Bosons with attraction between neighbours on the square-kagome lattice at filling 1

Each site of the infinite square-kagome lattice (a square array of squares of A sites, whose facing sides form triangles with a shared tip B) holds any number of bosons, n = b†b. An A site (2/3 of all) has 2 square bonds and 2 tip bonds, and a B site has 4 tip bonds.
H = −Σ_square K_ij − ½ Σ_tip K_ij − 0.2 Σ_square n_i n_j − 0.1 Σ_tip n_i n_j + Σ u_i, with K_ij = b_i†b_j + h.c. and u = 2n(n − 1).
Bound e, the lowest energy per site at mean density ⟨n⟩ = 1.

Bounds and percentage ranges are rounded outwards (lower ends down, upper ends up). Gaps and other percentages come from the printed numbers.

Anderson's bound writes H as a sum of overlapping cluster Hamiltonians h, each at least its lowest level. A chemical potential handles the density: replacing u by v = u + 0.1n shifts e by 0.1. Each h conserves N = Σ n, so small N can be diagonalized (levels at or near the minimum are rounded down, to certified floors). For the tail of large N, h is bounded by a sum of one-site floors, since ±K_ij ≤ n_i + n_j, and 2n_i n_j ≤ n_i² + n_j².
A square bond has h = −K₁₂ − 0.2n₁n₂ + (1/3)(v₁ + v₂). On |1, 1⟩, |2, 0⟩ (symmetrized) it is [−2/15, −2; −2, 1.4]. For N = 0…4 the lowest levels are 0, −0.967, −1.5086, −1.502, −0.96. For whole n the floor is (17/30)n² − (49/30)n ≥ n − 3 on each end, so h ≥ N − 6, which is at least −1 from N = 5 on.
A tip bond, from A to B, has h = −½K₁₂ − 0.1n₁n₂ + (1/6)v₁ + ¼v₂. On |0, 2⟩, |1, 1⟩, |2, 0⟩ it is [1.05, −½√2, 0; −½√2, −7/120, −½√2; 0, −½√2, 0.7]. For N = 0…3 the lowest levels are 0, −0.479, −0.7009, −0.572. For whole n the floor is (17/60)n² − (49/60)n ≥ 0.6n − 1.7 on A and 0.45n² − 0.975n ≥ 0.6n − 1.35 on B, so h ≥ 0.6N − 3.05, which is at least −0.65 from N = 4 on.
So e ≥ −0.1 + 2/3 × (−1.5086) + 4/3 × (−0.7009) ≥ −2.041.

For the star of bonds around an A site, let h be 0.61u + 0.11n at the centre, plus the mean of 0.29u + 0.39n − K − 0.2n n_centre over its 2 square neighbours, plus the mean of 0.275u + 0.265n − 0.62K − 0.124n n_centre over its 2 tip neighbours. For N = 0…7 the lowest levels are 0, −0.689, −1.068, −1.299, −1.4131, −1.4124, −1.288, −1.039, and none is below −0.667 from there to N = 10. For whole n the floor is 1.058n² − 2.73n ≥ 0.45n − 2.128 on the centre, 0.24n² − 0.595n ≥ 0.45n − 1.13 on each of 2 tips and 0.244n² − 0.4525n ≥ 0.45n − 0.829 on each of 2 tips, so h ≥ 0.45N − 6.046, which is at least −1.096 from N = 11 on.
For the star of bonds around a B site, let h be 0.45u + 0.01n at the centre, plus the mean of 0.2u + 0.08n − 0.76K − 0.152n n_centre over its 4 tip neighbours. For N = 0…9 the lowest levels are 0, −0.365, −0.572, −0.716, −0.812, −0.8612, −0.8617, −0.814, −0.72, −0.58, and none is below −0.393 from there to N = 13. For whole n the floor is 0.824n² − 1.65n ≥ 0.297n − 1.123 on the centre and 0.081n² − 0.27n ≥ 0.297n − 0.972 on each of 4 tips, so h ≥ 0.297N − 5.011, which is at least −0.853 from N = 14 on.
The stars add up to H with u replaced by u + 0.54n, so e ≥ −0.54 + 2/3 × (−1.4131) + 1/3 × (−0.8617) ≥ −1.770.

Trial states bound e from above. The best Gutzwiller product of one-site states that was found has probabilities P(0), P(1), … ≈ 0.208, 0.549, 0.218, 0.024, 0.001, <0.001, … with |⟨b⟩| = 0.96 on A, and 0.277, 0.581, 0.134, 0.008, <0.001, … with |⟨b⟩| = 0.85 on B. From its unrounded amplitudes, on-site energy 1.0084, neighbours' interaction −0.2745 and hopping −2.3384 give e ≤ −1.604. Products of clusters of 2 and 1 sites, holding 1/2 of the square bonds, give −1.616. Those of 3 sites, holding 1/2 of the square bonds and 1/2 of the tip bonds, give −1.627. Those of 4 and 1 sites, holding all the square bonds, give −1.634.

In the table, a cluster's bonds first have equal weights within a class, each with its share of its ends. Then each u, n, K_ij and n_i n_j gets its own weight. The chemical potential is optimized for every entry. Sectors up to the listed N (lower for a row's smaller clusters) are certified one by one, on symmetric states, which hold the lowest level by Perron–Frobenius. A star's rim is the bonds among its tips. 'With all neighbours' adds every adjacent site, and all bonds among them. An asterisk means that the tail's floor is reached, so a higher N could do better. Gaps from the reweighted bounds to −1.634 are relative to T = 2.34, the size of the hopping energy in the cluster product.
clusters | sites | N ≤ | states in the largest sector | e ≥ (equal) | e ≥ (reweighted) | gap | seconds
bonds | 2, 2 | 24 | 25 | −2.041 | −2.031 | 17% | 0.2
triangles | 3 | 8 | 25 | −1.894 | −1.894 | 11% | 0.06
4-rings + tip bonds | 4, 2 | 13 | 84 | −1.937 | −1.904* | 12% | 0.3
stars | 5, 5 | 13 | 756 | −1.781 | −1.769* | 5.8% | 0.8
stars with their rims | 5, 5 | 13 | 1204 | −1.792 | −1.769 | 5.8% | 1
bonds with all neighbours | 7, 7 | 17 | 57882 | −1.747 | −1.730* | 4.1% | 79

For the bonds with all neighbours, leaving the weights of n, of u or of the bonds unoptimized gives −1.731, −1.737 or −1.744. With all weights free, also making equivalent sites agree on every P(n) up to n = 4 adds nothing visible. Thus −1.730 ≤ e ≤ −1.634, and the Gutzwiller bound is too high by 1.2% to 5.4% of T.

With the hopping scaled by s, using reweighted stars with their rims:
s | e ≥ | Gutzwiller e ≤ | its largest |⟨b⟩|
1/4 | −0.352 | −0.266 | 0
1/2 | −0.683 | −0.546 | 0.83
3/4 | −1.190 | −1.040 | 0.92
5/4 | −2.381 | −2.203 | 0.99
3/2 | −3.011 | −2.821 | 1.00
2 | −4.304 | −4.095 | 1.02
As e is concave in s, the true hopping energy at s = 1 is at least (−4.304 + 1.634)/1 = −2.67 and at most (−1.634 + 0.683)/0.5 = −1.902.